Cutting a C₂₁H₁₅ radical with four hexagons into fragments: lower bounds in the Hubbard model

The molecule is C₂₁H₁₅, with the SMILES [CH2]c1cc(-c2ccccc2)cc2ccc3ccccc3c12. Its 21 carbons, numbered in that order, have one π orbital each, and the 24 bonds are 1–2–…–10, 11–12–…–21, 2–21, 4–11, 5–10, 12–21 and 15–20. The Hamiltonian is H = −t Σ hᵢⱼ + U Σ nᵢ↑nᵢ↓, where hᵢⱼ = Σσ (c†ᵢσ cⱼσ + h.c.) hops along a bond. Here t = 1 and U = 6, so energies are in units of t.

We bound E₀, the lowest energy of this finite lattice model with 21 π electrons, using interacting pieces of at most six atoms.

Bounds are rounded outwards (lower ones down, upper ones up). Gaps and percentages come from the printed numbers.

From above, the best determinant found gives −7.703 and a matrix-product state of bond dimension 300 gives E₀ ≤ −9.771, with a hopping energy of −18.1. For a lower bound, put xᵢ = nᵢ − 1 and qᵢ = xᵢ²/2. Since Σxᵢ = 0, the on-site terms equal 6Σqᵢ. If H is cut into pieces, E₀ is at least the sum of their lowest eigenvalues, each taken over all electron numbers N and spins S (Anderson's bound).

Start with the stars (an atom and its neighbours). A piece that lies inside a larger one is dropped. Each term is shared equally among those of the 20 pieces that contain it. Like pieces share a row.

piece | how many | N, S | energy ≥
−h₁₂ − (1/2)(h₂₃ + h₂,₂₁) + 6q₁ + 2(q₂ + q₃) + (3/2)q₂₁ | 1 | 4, 1 | −1.1307
−(1/2)(h₂₃ + h₃₄) + 2(q₂ + q₃) + (3/2)q₄ | 7 | 3, 1/2 | −0.6500
−(1/2)(h₂,₂₁ + h₁₂,₂₁ + h₂₀,₂₁) + 2q₂ + (3/2)(q₁₂ + q₂₀ + q₂₁) | 2 | 4, 1 | −0.9391
−(1/2)(h₃₄ + h₄₅ + h₄,₁₁) + 2(q₃ + q₁₁) + (3/2)(q₄ + q₅) | 4 | 4, 1 | −0.9086
−(1/2)(h₄,₁₁ + h₁₁,₁₂) + (3/2)(q₄ + q₁₂) + 2q₁₁ | 1 | 3, 1/2 | −0.6813
−(1/2)(h₆₇ + h₇₈) + 2(q₆ + q₇ + q₈) | 5 | 3, 1/2 | −0.6181

So E₀ ≥ −1.1307 − 7×0.6500 − 2×0.9391 − 4×0.9086 − 0.6813 − 5×0.6181 = −14.9651. The pieces' ground states disagree: ⟨h₂₃⟩ is 0.68 in {1, 2, 3, 21} but 1.00 in {2, 3, 4} (the symmetry-averaged trial state has 0.70), and ⟨q₂₁⟩ is 0.042 in {1, 2, 3, 21} but 0.147 in {2, 12, 20, 21} (the trial state has 0.077). Moving a little of a term to the piece where it contributes the higher energy raises the sum.

The next table tunes the shares, then adds a free-electron piece that spans the whole graph (its minimum is −Σ|one-electron levels|), and then lets overlapping pieces trade terms Sᵢ·Sⱼ, xᵢxⱼ and longer hops that cancel in the sum. A linking piece is a bond that those rings miss, with its neighbours if that makes at most six.

pieces | how many | atoms in each | equal | tuned | free piece | trades | gap/hopping energy | seconds
bonds | 24 | 2 | −26.10 | −25.92 | −21.66 | −21.66 | 66% | 4.5
stars | 20 | 3–4 | −14.97 | −12.33 | −12.33 | −12.19 | 13% | 7.3
connected triples | 34 | 3 | −16.56 | −14.47 | −14.47 | −14.40 | 26% | 12
hexagons with linking pieces | 6 | 4–6 | −12.87 | −12.00 | −12.00 | −11.85 | 11% | 24
connected sets of four | 55 | 4 | −16.17 | −11.89 | −11.89 | −11.50 | 9.6% | 100
bonds with all their neighbours | 23 | 4–6 | −14.36 | −11.36 | −11.36 | −11.06 | 7.1% | 86

For the bonds with all their neighbours, the three steps remove 65%, 0% and 7% of the equal shares' gap. The connected sets of four end above the hexagons with linking pieces, although the latter have up to six atoms.

Here is a whole certificate on the hexagons with linking pieces, with the shares from the column “tuned” rounded. A piece's slack is its mean in the trial state less its bound.

piece | copies | N, S | energy ≥ | slack
−h₁₂ − 0.7h₂₃ − 0.9h₂,₂₁ + 6(q₁ + q₂) + 0.4q₃ + 0.9q₂₁ | 1 | 4, 1 | −1.346 | 0.247
−0.3(h₂₃ + h₁₂,₂₁) − 0.1h₂,₂₁ − 0.5h₃₄ − 0.7h₄,₁₁ − h₁₁,₁₂ + 4.5q₃ + 1.3q₄ + 6.1q₁₁ + 2.8q₁₂ + 0.6q₂₁ | 1 | 6, 0 | −1.529 | 0.368
−0.5h₃₄ − h₄₅ − 0.3h₄,₁₁ − 0.6(h₅₆ + h₅,₁₀) + 1.1q₃ + 4.7q₄ + 6.6q₅ + 0.6(q₆ + q₁₀) − 0.1q₁₁ | 1 | 5, 1/2 or 7, 1/2 | −1.346 | 0.274
−0.4(h₅₆ + h₅,₁₀) − (h₆₇ + h₇₈ + h₈₉ + h₉,₁₀) − 0.6q₅ + 5.4(q₆ + q₁₀) + 6(q₇ + q₈ + q₉) | 1 | 5, 1/2 or 7, 1/2 | −2.231 | 0.089
−(h₁₂,₁₃ + h₁₃,₁₄ + h₁₄,₁₅ + h₂₀,₂₁) − 0.7h₁₂,₂₁ − 0.6h₁₅,₂₀ + 3.2(q₁₂ + q₁₅) + 6(q₁₃ + q₁₄) + 3.7q₂₀ + 4.5q₂₁ | 1 | 6, 0 | −2.853 | 0.892
−(h₁₅,₁₆ + h₁₆,₁₇ + h₁₇,₁₈ + h₁₈,₁₉ + h₁₉,₂₀) − 0.4h₁₅,₂₀ + 2.8q₁₅ + 6(q₁₆ + q₁₇ + q₁₈ + q₁₉) + 2.3q₂₀ | 1 | 6, 0 | −2.748 | 0.411

So E₀ ≥ −1.346 − 1.529 − 1.346 − 2.231 − 2.853 − 2.748 = −12.053. The slacks add up to 2.281, which is this certificate's gap up to rounding, and 39% of that lies in the piece on {12, 13, 14, 15, 20, 21}. The best entry in the table of all the cuts gives −11.06 ≤ E₀ ≤ −9.771.